The monomer–dimer gas on the honeycomb lattice with third neighbours

The infinite honeycomb lattice with third neighbours has sites A and B in each cell (r₁,r₂). The bonds are A–B, A–B(−1,0), A–B(0,−1), A–B(−1,−1), A–B(−1,1), A–B(1,−1) and their translates, where a bare letter means cell 0. Dimers cover bonds, no two sharing a site, with activity z = 1. Bound the pressure p = lim (ln Z)/N per site.

Bounds are rounded outwards (lower ones down, upper ones up). Gaps and percentages come from the printed numbers.

By Heilmann–Lieb the matching polynomial's roots are real, with squares x ≤ 4(6 − 1) = 20. So p is the mean of g(x) = ½ ln(1 + x), whose derivatives alternate in sign. By Godsil, ⟨xᵏ⟩ counts closed walks of length 2k on the tree of self-avoiding paths.

From any site, the paths of 1, 2, … steps number 6, 30, 150, 714, 3426, and the closed walks of 2, 4, … steps 6, 6² + 6×5 = 66, 6³ + 2×6×30 + 6×5² + 150 = 876, then 12750 and 195996.
With nine rings of 4 bonds per cell, the mean first departs from that on the tree of all non-reversing paths at k = 4: 12786 − 8×9/2 = 12750.

For k = 0, 1, …, the moments mₖ = ⟨xᵏ⟩ begin 1, 6, 66, 876, 12750, 195996, 3123402, 51057684. The means of (20 − x)xᵏ begin 14, 54, 444, 4770, 59004, 796518.

A Gauss, Radau or Lobatto rule replaces the spectrum by a few weighted nodes with the same moments up to order K, fixing none, one or both ends of x's range as nodes. The others are the roots of a polynomial that is orthogonal under the weight which vanishes at those ends. The rule integrates a Hermite interpolant of g, whose remainder has one sign, so rules with a node at 0 give lower bounds and the others upper bounds.
K = 1: Lobatto gives (7/10) g(0) + (3/10) g(20), so p ≥ 0.456.
   Gauss gives g(6), so p ≤ 0.973.
K = 2: Radau gives (5/11) g(0) + (6/11) g(11), so p ≥ 0.677.
   Radau gives (98/113) g(27/7) + (15/113) g(20) ≈ 0.6853 + 0.2021, so p ≤ 0.888.
K = 3: Lobatto gives (55/148) g(0) + 0.5576 g(74/9) + (15/212) g(20) ≈ 0 + 0.619 + 0.108, so p ≥ 0.727.
   Gauss, from the roots of x² − 16x + 30, gives 0.6715 g(8 − √34) + 0.3285 g(8 + √34) ≈ 0.3873 + 0.4429, so p ≤ 0.831.
K = 4: Radau, from the roots of 25x² − 519x + 2059, gives (595/2059) g(0) + 0.4925 g(5.342) + 0.2185 g(15.42) ≈ 0 + 0.4549 + 0.3057, so p ≥ 0.760.
   Radau, from the roots of 275x² − 3567x + 5037, gives 0.5860 g(1.613) + 0.3731 g(11.36) + 0.04085 g(20) ≈ 0.2814 + 0.4691 + 0.0622, so p ≤ 0.813.
K = 5: Lobatto, from the roots of 1679x² − 29676x + 95691, gives 0.2522 g(0) + 0.45791 g(4.2432) + 0.26506 g(13.432) + 0.02484 g(20) ≈ 0 + 0.37936 + 0.35378 + 0.03781, so p ≥ 0.770.
   Gauss, from the roots of 595x³ − 15230x² + 95049x − 86334, gives 0.4837 g(1.091) + 0.361411 g(8.11533) + 0.1549 g(16.39) ≈ 0.1784 + 0.3994 + 0.2212, so p ≤ 0.799.
K = 6: Radau, from the roots of 14389x³ − 435896x² + 3701673x − 7654212, gives 0.21015 g(0) + 0.39980 g(3.057) + 0.27388 g(10.23) + 0.11617 g(17.00) ≈ 0 + 0.280 + 0.331 + 0.168, so p ≥ 0.779.
   Radau, from the roots of 80441x³ − 1811204x² + 9635757x − 7132848, gives 0.43508 g(0.88017) + 0.3535 g(6.783) + 0.19605 g(14.853) + 0.01537 g(20) ≈ 0.1373 + 0.3627 + 0.2709 + 0.0234, so p ≤ 0.795.

Gaps are relative to the last row's midpoint, p ≈ 0.786, and K = 9 is skipped.
K | p ≥ | p ≤ | gap/p
6 | 0.779 | 0.795 | 2.0%
7 | 0.7818 | 0.7904 | 1.1%
8 | 0.7841 | 0.7890 | 0.62%
10 | 0.7856 | 0.7873 | 0.22%
11 | 0.78595 | 0.78688 | 0.12%
These rules and 11 exact moments took 1 s. The Mayer series begins 3 − 33/2 + 146 − 6375/4 ≈ −1461, with growing terms. Over a range of z, K = 8 gives:
z | p ≥ | p ≤
1/4 | 0.383888 | 0.383975
1/2 | 0.56567 | 0.56656
1 | 0.7841 | 0.7890
2 | 1.030 | 1.048
4 | 1.296 | 1.336
10 | 1.663 | 1.752

The covered share of the sites is ρ = ⟨zx/(1 + zx)⟩. Its derivatives in x alternate too, and the rules without the top node are Padé approximants. These are the first few.
ρ ≤ 6z/(1 + 6z) ≤ 0.8572
ρ ≥ 6z/(1 + 11z) = 0.5000
ρ ≤ (6z + 30z²)/(1 + 16z + 30z²) ≤ 0.7660
ρ ≥ (150z + 1464z²)/(25 + 519z + 2059z²) ≥ 0.6200
ρ ≤ (3570z + 52110z² + 86334z³)/(595 + 15230z + 95049z² + 86334z³) ≤ 0.7202
K = 11 gives 0.6826 ≤ ρ ≤ 0.6878. The Bethe approximation, which ignores rings, gives p ≈ 0.78499, and that lies 0.12% of p below the lower bound. As z → ∞, the upper rule for ½⟨ln x⟩ puts the entropy of close-packed dimers at most 0.5368 per site, where the Brègman–Kahn–Lovász bound ln(6!)/12 is 0.5483.